Closed-walk bounds for the Γ-matrix Kitaev model on a bond-depleted simple cubic lattice, K = (3, 2, 1, 3)

Spins 3/2, each with five anticommuting Hermitian matrices Γ that square to 1, sit on an infinite simple cubic lattice with 2/9 of its bonds removed. Its 3D cell has three sites (A1, A2, B), and B(1,−1,−1) is B shifted by (1,−1,−1) cells. Each cell's seven bonds form four symmetry classes:
class 1, K₁ = 3: A1–B, A2–B(1,−1,−1) (making three-site paths)
class 2, K₂ = 2: A1–A2(1,0,0) (making dimers)
class 3, K₃ = 1: A1–B(1,0,0), A2–B(0,0,−1) (making three-site paths)
class 4, K₄ = 3: A1–A2, A1–A2(0,1,0) (making chains)
A site uses a different Γ for each of its bonds in H = Σ K ΓᵢΓⱼ. Bound the ground-state energy per site, e, without assuming a flux sector.

Bounds are rounded outwards (lower ones down, upper ones up), and any percentage after “over” down. Gaps come from the printed bounds.

Kitaev's mapping turns H into free Majorana fermions with conserved bond signs uᵢⱼ = −uⱼᵢ = ±1. For the best signs, e = −⟨|ε|⟩/2, averaged over the eigenvalues ε of Mᵢⱼ = iKuᵢⱼ. Row sums show |ε| ≤ 12. The moments μₙ = ⟨εⁿ⟩ count closed walks, and odd loops cancel against their reverses. Let w₁, w₂, w₃, w₄, w₅, w₆, w₇ be the mean product of iu around these loops, from −1 (π flux) to 1:
w₁: A1–A2(1,0,0)–A1(1,0,0)–B(1,0,0), two squares a cell
w₂: A1–A2(1,0,0)–A1(1,0,0)–A2(1,1,0)–A1(0,1,0)–A2(0,1,0), one hexagon a cell
w₃: A1–A2(0,1,0)–A1(0,1,0)–A2(1,1,0)–A1(1,0,0)–B(1,0,0), two hexagons a cell
w₄: A1–B–A2(0,0,1)–B(1,−1,0)–A1(1,−1,0)–A2(1,0,0), two hexagons a cell
w₅: A1–B–A2(0,0,1)–A1(0,0,1)–A2(0,1,1)–B(1,0,0), two hexagons a cell
w₆: A1–A2(0,1,0)–B(1,0,−1)–A2(1,0,0)–A1(1,0,0)–B(1,0,0), one hexagon a cell
w₇: A1–B–A2(0,0,1)–A1(0,0,1)–A2(1,0,1)–B(1,0,0), two hexagons a cell
With ΣK² = 32 at A1 and 20 at B,
  μ₂ = 28
  μ₄ = 1404 + 96w₁
  μ₆ = 83816 + 13392w₁ + 1296w₂ + 1296w₃ + 1296w₄ + 648w₅ + 324w₆ + 144w₇
  μ₈ = 5446124 + 1417920w₁ + 255744w₂ + 240192w₃ + 219456w₄ + 112320w₅ + 57888w₆ + 27456w₇ + 244848v
where −1 ≤ v ≤ 1 averages the 71 further loops a cell that 8 steps can trace.

Cauchy–Schwarz gives e ≥ −√μ₂/2 ≥ −2.6458. An even polynomial that touches t = |ε| from above at 4 and 8 uses more:
  180224 + 19200t² − 192t⁴ + t⁶ − 110592t = (t − 4)²(t − 8)²(176 + 24t + t²) ≥ 0.
Averaging gives 110592⟨|ε|⟩ ≤ 532072 − 5040w₁ + 1296w₂ + 1296w₃ + 1296w₄ + 648w₅ + 324w₆ + 144w₇, which is at most 542116, at w₁ = −1, w₂ = 1, w₃ = 1, w₄ = 1, w₅ = 1, w₆ = 1 and w₇ = 1. So e ≥ −135529/55296 > −2.4510.

For a trial sector, take u = 1 along each bond as listed, but −1 on A1–B(1,0,0), A2(0,1,0)–B(1,0,−1) and A1(0,1,0)–A2(1,1,0), repeated by (1,0,0), (1,−2,0) and (0,0,1). Then w₁ = −1, w₂ = −1, w₃ = 1, w₄ = 1, w₅ = 1, w₆ = 1 and w₇ = −1, and this sector has μ₄ = 1308 and μ₆ = 72548. Hölder's inequality gives e ≤ −√(μ₂³/μ₄)/2 ≤ −2.0483, and polynomials under |ε| of degree 8 and 32 give −2.2904 and −2.3852. An uncertified band sum is −2.3883.

Any even polynomial above |ε| on [0, 12] bounds e from below once every loop is given its worst flux. A linear program picks one of each degree, and Sturm's theorem checks it. The last two columns describe the uncertified optimum, and like the gap they use the loop relations.
degree | loop types | e ≥ | with loop relations | relative gap to −2.3852 | touches at t | w₁, w₂, w₃, w₄
2 | 0 | −2.6458 | −2.6458 | 11% | 5.3 | –
4 | 1 | −2.5571 | −2.5571 | 7.2% | 4.8, 12.0 | −1
6 | 7 | −2.4470 | −2.4270 | 1.8% | 3.2, 7.6 | −1, −1, 1, 1
8 | 46 | −2.4426 | −2.4208 | 1.5% | 3.1, 7.5, 12.0 | −1, −1, 1, 1
10 | 270 | −2.4400 | −2.4038 | 0.78% | 2.7, 6.0, 8.1 | −0.96, −0.96, 1, 1
Loops of types 1 and 2 merge into one of type 3, whose sign is their product. That relation requires −w₁ + w₂ + w₃ ≤ 1. Without the relations, the optimum at degree 6 has w₁ = −1, w₂ = 1 and w₃ = 1, which makes the left side 3.

The best lower bound is the table's entry for degree 10 with loop relations, from a separate polynomial that isn't printed. So −2.4038 ≤ e ≤ −2.3852. At degree 10 with the loop relations, w₁ ≥ −0.31 would force e ≥ −2.3848, so over 65% of those squares have π flux; and w₂ ≥ 0.53 would force e ≥ −2.3850, so over 23% of those hexagons have π flux; and w₃ ≤ −0.46 would force e ≥ −2.3851, so over 27% of those hexagons have zero flux. The 0.0186 between the bounds is too wide for this energy argument to fix the sign of w₂ or w₃. Only w₁, w₂ and w₃ were tested in this way.